One electron on the bare nuclei of C₃H₅F (SMILES C=C(C)F)

The 9 nuclei of C₃H₅F are fixed by this idealized Z-matrix, in bohr and degrees:
C1
C2 C1 2.55
C3 C2 2.8 C1 124
F4 C2 2.55 C1 118 C3 180
H5 C1 2.05 C2 120 C3 180
H6 C1 2.05 C2 122 C3 0
H7 C3 2.05 C2 112 C1 0
H8 C3 2.05 C2 110 C1 120
H9 C3 2.05 C2 110 C1 −120
One nonrelativistic electron in ℝ³ has H = −½Δ − Σ Zᵢ/rᵢ in atomic units. We enclose the deepest levels of this ion, C₃H₅F³¹⁺.

Bounds are rounded outwards (lower ones down, upper ones up). Percentages come from the printed numbers.

Near a nucleus Z, the other 8 attract by Φ + U₁ + U₂ + …, where the multipole Uₗ has the angular mean square (Mₗrˡ)²/(2l+1), so M₁ is the field. Its 1s level should be near e = −Z²/2 − Φ. Distances are shown rounded, but all sums use them unrounded.
C1: Φ = 6/2.55 + 6/4.73 + 9/4.37 + 2×1/2.05 + 1/4.998 + 2×1/6.04 ≈ 7.188, so e ≈ −25.188. The fields, 0.92 from C2, 0.47 from F4, 0.27 from C3, 0.24 from H5 and 4 more, combine to M₁ = 1.39; M₂ = 0.485 and M₃ = 0.212.
C2: Φ = 6/2.55 + 6/2.8 + 9/2.55 + 1/3.99 + 1/4.03 + 1/4.04 + 2×1/3.996 ≈ 9.272, so e ≈ −27.272. The fields, 1.4 from F4, 0.92 from C1, 0.77 from C3, 0.063 from H5 and 4 more, combine to M₁ = 0.474; M₂ = 0.637 and M₃ = 0.367.
C3: Φ = 6/4.73 + 6/2.8 + 9/4.59 + 1/6.57 + 1/5.23 + 3×1/2.05 ≈ 7.181, so e ≈ −25.181. The fields, 0.77 from C2, 0.43 from F4, 0.27 from C1, 0.24 from H7 and 4 more, combine to M₁ = 1.17; M₂ = 0.271 and M₃ = 0.212.
F4: Φ = 6/4.37 + 6/2.55 + 6/4.59 + 1/4.80 + 1/6.27 + 1/6.32 + 2×1/5.15 ≈ 5.948, so e ≈ −46.448. The fields, 0.92 from C2, 0.31 from C1, 0.29 from C3, 0.043 from H5 and 4 more, combine to M₁ = 1.55; M₂ = 0.450 and M₃ = 0.150.

Cutting space into disjoint balls and their exterior, with Neumann conditions, lowers every level. For a nucleus alone in a ball of radius d, the slopes of hydrogen's regular s and p solutions at Zd give floors, in units of Z²: F (d = 1.2) has its first two levels above −0.501×81 and −0.136×81; C (d = 0.9) has its first two levels above −0.504×36 and −0.183×36; H (d = 0.6) has no level under −2.557. In C2's ball the others attract by at most Σ Z/(distance − 0.9) ≈ 6/1.65 + 6/1.9 + 9/1.65 + 1/3.09 + 1/3.13 + 1/3.14 + 2×1/3.10, which rounds up to 13.9. The exterior's potential is harmonic, so it is lowest on some ball's surface. For each ball, here are that attraction, the floors under its first two levels, and the floor under the potential on its surface.
ball | others | first | second | surface
C1, C3 | 10.2 | −28.4 | −16.8 | −16.9
C2 | 13.9 | −32.1 | −20.5 | −20.6
F4 | 9.3 | −49.9 | −20.4 | −16.8
H8 (the worst H) | 10.1 | −12.7 | – | −11.8
So at most 4 levels lie under ρ = −20.6, set by C2's surface, and the ground energy is at least −49.9, against −512 for the united atom.

With that count, Temple's lower bound lies about σ²/(−20.6 − e) under the energy of a trial function with variance σ². A plain 1s has σ² ≈ M₁²/Z² + 9M₂²/2Z⁴ + 45M₃²/Z⁶. The factor 1 + Σ Uₗ(1/(lZ²) + r/((l+1)Z)), over l ≤ L, cancels those multipoles and gains about 9M₁²/4Z⁴ + 15M₂²/2Z⁶ + 525M₃²/8Z⁸.
C1: σ² ≈ 1.39²/36 + 0.485²/288 + 0.212²/1037 ≈ 0.055, and with every remainder bounded it is at most 0.055, costing 0.055/4.59 = 0.012. Polarizing gains 0.0034 + 3.8×10⁻⁵ + 1.8×10⁻⁶, and leaves σ² ≤ 0.0014, 0.00020, 0.00013 for L = 1, 2, 3.
C2: σ² ≈ 0.474²/36 + 0.637²/288 + 0.367²/1037 ≈ 0.0078, and with every remainder bounded it is at most 0.0080, costing 0.0080/6.67 = 0.0012. Polarizing gains 0.00039 + 6.5×10⁻⁵ + 5.3×10⁻⁶, and leaves σ² ≤ 0.0017, 0.00018, 1.7×10⁻⁵ for L = 1, 2, 3.
C3: σ² ≈ 1.17²/36 + 0.271²/288 + 0.212²/1037 ≈ 0.038, and with every remainder bounded it is at most 0.039, costing 0.039/4.58 = 0.0085. Polarizing gains 0.0024 + 1.2×10⁻⁵ + 1.8×10⁻⁶, and leaves σ² ≤ 0.00054, 0.00013, 7.0×10⁻⁵ for L = 1, 2, 3.
F4: σ² ≈ 1.55²/81 + 0.450²/1458 + 0.150²/11810 ≈ 0.030, and with every remainder bounded it is at most 0.030, costing 0.030/25.8 = 0.0012. Polarizing gains 0.00082 + 2.9×10⁻⁶ + 3.4×10⁻⁸, and leaves σ² ≤ 0.00019, 8.0×10⁻⁶, 5.4×10⁻⁶ for L = 1, 2, 3.

Lehmann's method treats the 4 functions together: if (H−λ)(H−ρ) is negative on the span of m of them, m levels lie between λ and ρ. Terms between sites are bounded by Cauchy–Schwarz. This and Ritz's upper bounds take 0.4 s of interval arithmetic. The table has each level's enclosure without polarization, its widths before rounding as L grows, and the best enclosure.
level | near | L=0 | widths at L=1, 2, 3 | best | width/Φ
1 | F4 | [−46.4492, −46.4479] | 7×10⁻⁶, 3×10⁻⁷, 2×10⁻⁷ | [−46.4488128, −46.4488125] | 5×10⁻⁶%
2 | C2 | [−27.2729, −27.2716] | 0.0002, 3×10⁻⁵, 3×10⁻⁶ | [−27.272161, −27.272157] | 4×10⁻⁵%
3 | C1 | [−25.201, −25.188] | 0.0003, 4×10⁻⁵, 3×10⁻⁵ | [−25.19152, −25.19148] | 0.0006%
4 | C3 | [−25.1896, −25.1810] | 0.0001, 3×10⁻⁵, 1×10⁻⁵ | [−25.18344, −25.18341] | 0.0004%

The C levels spread over at least 2.08, from C2 up to C3. To more digits C1's e is in [−25.1880708, −25.1880707], so level 3 lies between 0.00340 and 0.00345 below it. The balls' −49.9 was 7.4% too low.